Two-dimensional BN¹¹⁺ at a bond length of 0.3: finding a lower bound with a short, complete proof

An electron moves in the xz plane around two fixed nuclei on the z axis: A, of charge 7, at z = −0.15, and B, of charge 5, at z = 0.15. Its distances are a from A and b from B. E is the ground-state energy. In atomic units, without the constant Coulomb energy between A and B,
  H = −∇²/2 + V, with V = −7/a − 5/b.
A large variational calculation gives E ≈ −115.5392 (computed), and the continuum starts at 0. The task is to prove a lower bound without a basis set.

The configurations are |a − b| ≤ 0.3 ≤ a + b. Let c = (a² + b² − 0.09)/(2ab), the cosine of the angle between the directions to A and B. The lowest state is unique and has no nodes, so it is a function of a and b. With Δ = ∇²,
  |∇a|² = 1, |∇b|² = 1, ∇a·∇b = c, Δa = 1/a, Δb = 1/b.

The local energy of φ = exp(−S) is
  W = Hφ/φ = V + ΔS/2 − |∇S|²/2.
For any state ψ of this form, integration by parts gives ⟨ψ|H − W|ψ⟩ = ∫|∇ψ − ψ∇φ/φ|²/2 ≥ 0, so E ≥ inf W (Barta's inequality). Here S must be finite inside the region. It may have cusps, but no kink across a line, which would add a delta function to W. To be checked by hand, the proof must be short, so allow at most 25 terms in the numerator of W minus a constant, as one fraction in a and b. Limits are for ε → 0⁺. Proved bounds are rounded outwards.

A beam search adds simple terms to S one at a time, within that limit, with constants sized from the variational calculation. At each step it keeps up to three forms of S, judged by their gap to the computed E and the length of the numerator, and in all it tries about 45. The steps below retrace the winning form, and show in hindsight that all but the last fall short of the final bound. Each new term is compared with others that are picked afterwards, from those that do clearly worse, or from the best few of those that are too long for the search.

Start with S = αa + βb, for which
  W = (α − 14)/(2a) + (β − 10)/(2b) − α²/2 − β²/2 − αβc.
A search over simple configurations finds a few that bound inf W from above.
  At a = 0.3 + ε, b = ε (at B), εW tends to C₁ = β/2 − 5, which must not be negative.
  At a = ε, b = 0.3 + ε (at A), εW tends to C₂ = α/2 − 7, which must not be negative.
  At a = 0.35, b = 0.05 (on the axis, on the side of B), W is W₁ = −α²/2 − αβ − β²/2 + 10α/7 + 10β − 120.
So inf W ≤ W₁ + 15C₁ + 225C₂/7 = −α²/2 − αβ − β²/2 + 35α/2 + 35β/2 − 420 = −2135/8 − (2α + 2β − 35)²/8. Whatever the coefficients, that is at most −260.

Some candidates for a term γf, with all the coefficients optimized (computed):
  f | terms in the numerator | best γ | inf W
  (a − b)² | 15 | −7.7 | −129
  (a − b)⁴ | 37 | −40 | −149
  1/(a + b) | 28 | no gain (meaning under about 1% of what is left to gain)
  a/(0.3 + b) | 21 | −4.0 | −179
  ln(0.1 + a) | 12 | no gain
  ln(0.05 + ab) | 20 | 1.6 | −147
  b²/(0.2 + b) | 18 | no gain
The winning form has f = (a − b)², for which Δf = 8 − 2a/b − 2b/a − 4c, so that S = αa + βb + γ(a − b)².
The optimum has α ≈ 9.82, β ≈ 5.40 and γ ≈ −7.71. To leave room to round the coefficients, aim for E ≥ −130. No short proof of that is found, so settle for E ≥ −134.

Round the coefficients to fractions one at a time, optimizing the rest again. Repeat with larger denominators, and keep the shortest proof found. With S = 10a + 16b/3 − 8(a − b)²,
  ∂S/∂a = 10 − 16(a − b)
  ∂S/∂b = 16/3 + 16(a − b)
  ΔS = 10/a + 16/(3b) − 64 + 16a/b + 16b/a + 32c
Multiply W + 134 by D = 225ab, which is positive, one part at a time:
  D(V + 134) = −1125a − 1575b + 30150ab
  DΔS/2 = −162 + 600a + 1125b + 3600a² − 7200ab + 3600b²
  D|∇S|²/2 = 450ab(5 − 8a + 8b)² + 12(1 + 3a − 3b)(5 − 8a + 8b)(−9 + 100a² + 100b²) + 3200ab(1 + 3a − 3b)²
    = −540 − 756a + 756b + 8592a² + 9266ab + 8592b² + 8400a³ − 25200a²b + 25200ab² − 8400b³ − 28800a⁴ + 115200a³b − 172800a²b² + 115200ab³ − 28800b⁴
  N = D(W + 134) = 378 + 231a − 1206b − 4992a² + 13684ab − 4992b² − 8400a³ + 25200a²b − 25200ab² + 8400b³ + 28800a⁴ − 115200a³b + 172800a²b² − 115200ab³ + 28800b⁴
Put a = 3/10 − 3v/10 + w and b = 3v/10 + w, with 0 ≤ v ≤ 1 and w ≥ 0. Then
  50N = 225 + 59679v + 6750w + 37350v² + 185000w² − 282528v³ + 186624v⁴ = 1350v(6 − 7v²)² + 3(1 − v)³(75 + 3275v + 22042v²) + 3v(1 − v³)(643 + 8v) + 6750w + 185000w²
In the final forms, every term is a product of squares and of factors that are nonnegative in the allowed ranges, so W ≥ −134 everywhere, and E ≥ −134.